One electron on the bare nuclei of C₂H₅BO₂ (SMILES C=CB(O)O)

The 10 nuclei of C₂H₅BO₂ are fixed by this idealized Z-matrix, in bohr and degrees:
C1
C2 C1 2.5
B3 C2 2.95 C1 122
O4 B3 2.75 C2 121 C1 0
O5 B3 2.75 C2 120 C1 180
H6 C1 2.05 C2 122 B3 0
H7 C1 2.05 C2 120 B3 180
H8 C2 2.05 C1 119 H6 180
H9 O4 1.85 B3 105 C2 90
H10 O5 1.85 B3 105 C2 −90
One nonrelativistic electron in ℝ³ has H = −½Δ − Σ Zᵢ/rᵢ in atomic units. We enclose the deepest levels of this ion, C₂H₅BO₂³⁷⁺.

Bounds are rounded outwards (lower ones down, upper ones up). Percentages come from the printed numbers.

Near a nucleus Z, the other 9 attract by Φ + U₁ + U₂ + …, where the multipole Uₗ has the angular mean square (Mₗrˡ)²/(2l+1), so M₁ is the field. Its 1s level should be near e = −Z²/2 − Φ. Distances are shown rounded, but all sums use them unrounded.
C1: Φ = 6/2.5 + 5/4.77 + 8/5.70 + 8/7.22 + 2×1/2.05 + 1/3.93 + 1/6.23 + 1/7.88 ≈ 7.477, so e ≈ −25.477. The fields, 0.96 from C2, 0.25 from O4, 0.24 from H6, 0.24 from H7 and 5 more, combine to M₁ = 1.31; M₂ = 0.460 and M₃ = 0.217.
C2: Φ = 6/2.5 + 5/2.95 + 8/4.96 + 8/4.94 + 1/3.99 + 1/3.95 + 1/2.05 + 1/5.67 + 1/5.64 ≈ 8.673, so e ≈ −26.673. The fields, 0.96 from C1, 0.57 from B3, 0.33 from O5, 0.32 from O4 and 5 more, combine to M₁ = 0.866; M₂ = 0.492 and M₃ = 0.228.
B3: Φ = 6/4.77 + 6/2.95 + 2×8/2.75 + 1/5.21 + 1/6.65 + 1/4.33 + 2×1/3.69 ≈ 10.225, so e ≈ −22.725. The fields, 1.1 from O4, 1.1 from O5, 0.69 from C2, 0.26 from C1 and 5 more, combine to M₁ = 0.184; M₂ = 0.556 and M₃ = 0.293.
O4: Φ = 6/5.70 + 6/4.96 + 5/2.75 + 8/4.74 + 1/5.05 + 1/7.75 + 1/6.78 + 1/1.85 + 1/5.46 ≈ 6.967, so e ≈ −38.967. The fields, 0.66 from B3, 0.36 from O5, 0.29 from H9, 0.24 from C2 and 5 more, combine to M₁ = 1.31; M₂ = 0.272 and M₃ = 0.151.
O5: Φ = 6/7.22 + 6/4.94 + 5/2.75 + 8/4.74 + 1/7.93 + 1/8.88 + 1/5.35 + 1/5.46 + 1/1.85 ≈ 6.701, so e ≈ −38.701. The fields, 0.66 from B3, 0.36 from O4, 0.29 from H10, 0.25 from C2 and 5 more, combine to M₁ = 1.32; M₂ = 0.295 and M₃ = 0.153.

Cutting space into disjoint balls and their exterior, with Neumann conditions, lowers every level. For a nucleus alone in a ball of radius d, the slopes of hydrogen's regular s and p solutions at Zd give floors, in units of Z²: O (d = 1.1) has its first two levels above −0.501×64 and −0.151×64; C (d = 0.9) has its first two levels above −0.504×36 and −0.183×36; B (d = 0.9) has its first two levels above −0.514×25 and −0.198×25; H (d = 0.6) has no level under −2.557. In B3's ball the others attract by at most Σ Z/(distance − 0.9) ≈ 6/3.87 + 6/2.05 + 2×8/1.85 + 1/4.31 + 1/5.75 + 1/3.43 + 2×1/2.79, which rounds up to 14.6. The exterior's potential is harmonic, so it is lowest on some ball's surface. For each ball, here are that attraction, the floors under its first two levels, and the floor under the potential on its surface.
ball | others | first | second | surface
C1 | 10.4 | −28.6 | −17.0 | −17.1
C2 | 12.1 | −30.3 | −18.7 | −18.8
B3 | 14.6 | −27.5 | −19.6 | −20.2
O4 | 10.3 | −42.4 | −20.0 | −17.6
O5 | 9.9 | −42.0 | −19.6 | −17.2
H9 (the worst H) | 12.6 | −15.2 | – | −14.3
So at most 5 levels lie under ρ = −20.2, set by B3's surface, and the ground energy is at least −42.4, against −722 for the united atom.

With that count, Temple's lower bound lies about σ²/(−20.2 − e) under the energy of a trial function with variance σ². A plain 1s has σ² ≈ M₁²/Z² + 9M₂²/2Z⁴ + 45M₃²/Z⁶. The factor 1 + Σ Uₗ(1/(lZ²) + r/((l+1)Z)), over l ≤ L, cancels those multipoles and gains about 9M₁²/4Z⁴ + 15M₂²/2Z⁶ + 525M₃²/8Z⁸.
C1: σ² ≈ 1.31²/36 + 0.460²/288 + 0.217²/1037 ≈ 0.048, and with every remainder bounded it is at most 0.049, costing 0.049/5.28 = 0.0093. Polarizing gains 0.0030 + 3.4×10⁻⁵ + 1.8×10⁻⁶, and leaves σ² ≤ 0.0012, 0.00017, 0.00011 for L = 1, 2, 3.
C2: σ² ≈ 0.866²/36 + 0.492²/288 + 0.228²/1037 ≈ 0.022, and with every remainder bounded it is at most 0.022, costing 0.022/6.47 = 0.0034. Polarizing gains 0.0013 + 3.9×10⁻⁵ + 2.0×10⁻⁶, and leaves σ² ≤ 0.00097, 8.9×10⁻⁵, 2.4×10⁻⁵ for L = 1, 2, 3.
B3: σ² ≈ 0.184²/25 + 0.556²/139 + 0.293²/347 ≈ 0.0038, and with every remainder bounded it is at most 0.0041, costing 0.0041/2.53 = 0.0016. Polarizing gains 0.00012 + 0.00015 + 1.4×10⁻⁵, and leaves σ² ≤ 0.0027, 0.00036, 4.8×10⁻⁵ for L = 1, 2, 3.
O4: σ² ≈ 1.31²/64 + 0.272²/910 + 0.151²/5825 ≈ 0.027, and with every remainder bounded it is at most 0.027, costing 0.027/18.8 = 0.0014. Polarizing gains 0.00094 + 2.1×10⁻⁶ + 8.9×10⁻⁸, and leaves σ² ≤ 0.00012, 1.3×10⁻⁵, 7.4×10⁻⁶ for L = 1, 2, 3.
O5: σ² ≈ 1.32²/64 + 0.295²/910 + 0.153²/5825 ≈ 0.027, and with every remainder bounded it is at most 0.028, costing 0.028/18.5 = 0.0015. Polarizing gains 0.00096 + 2.5×10⁻⁶ + 9.2×10⁻⁸, and leaves σ² ≤ 0.00014, 1.3×10⁻⁵, 7.6×10⁻⁶ for L = 1, 2, 3.

Lehmann's method treats the 5 functions together: if (H−λ)(H−ρ) is negative on the span of m of them, m levels lie between λ and ρ. Terms between sites are bounded by Cauchy–Schwarz. This and Ritz's upper bounds take 0.5 s of interval arithmetic. The table has each level's enclosure without polarization, its widths before rounding as L grows, and the best enclosure.
level | near | L=0 | widths at L=1, 2, 3 | best | width/Φ
1 | O4 | [−38.9686, −38.9670] | 6×10⁻⁶, 6×10⁻⁷, 3×10⁻⁷ | [−38.9680239, −38.9680235] | 6×10⁻⁶%
2 | O5 | [−38.7030, −38.7014] | 7×10⁻⁶, 6×10⁻⁷, 4×10⁻⁷ | [−38.7024444, −38.7024439] | 7×10⁻⁶%
3 | C2 | [−26.6766, −26.6731] | 0.0002, 1×10⁻⁵, 4×10⁻⁶ | [−26.674513, −26.674508] | 6×10⁻⁵%
4 | C1 | [−25.4866, −25.4773] | 0.0002, 3×10⁻⁵, 2×10⁻⁵ | [−25.48040, −25.48037] | 0.0004%
5 | B3 | [−22.7265, −22.7248] | 0.001, 0.0001, 2×10⁻⁵ | [−22.72513, −22.72510] | 0.0003%

The O levels spread over at least 0.265, from O4 up to O5. The C levels spread over at least 1.19, from C2 up to C1. To more digits C1's e is in [−25.4773542, −25.4773541], so level 4 lies between 0.00301 and 0.00305 below it. The balls' −42.4 was 8.8% too low.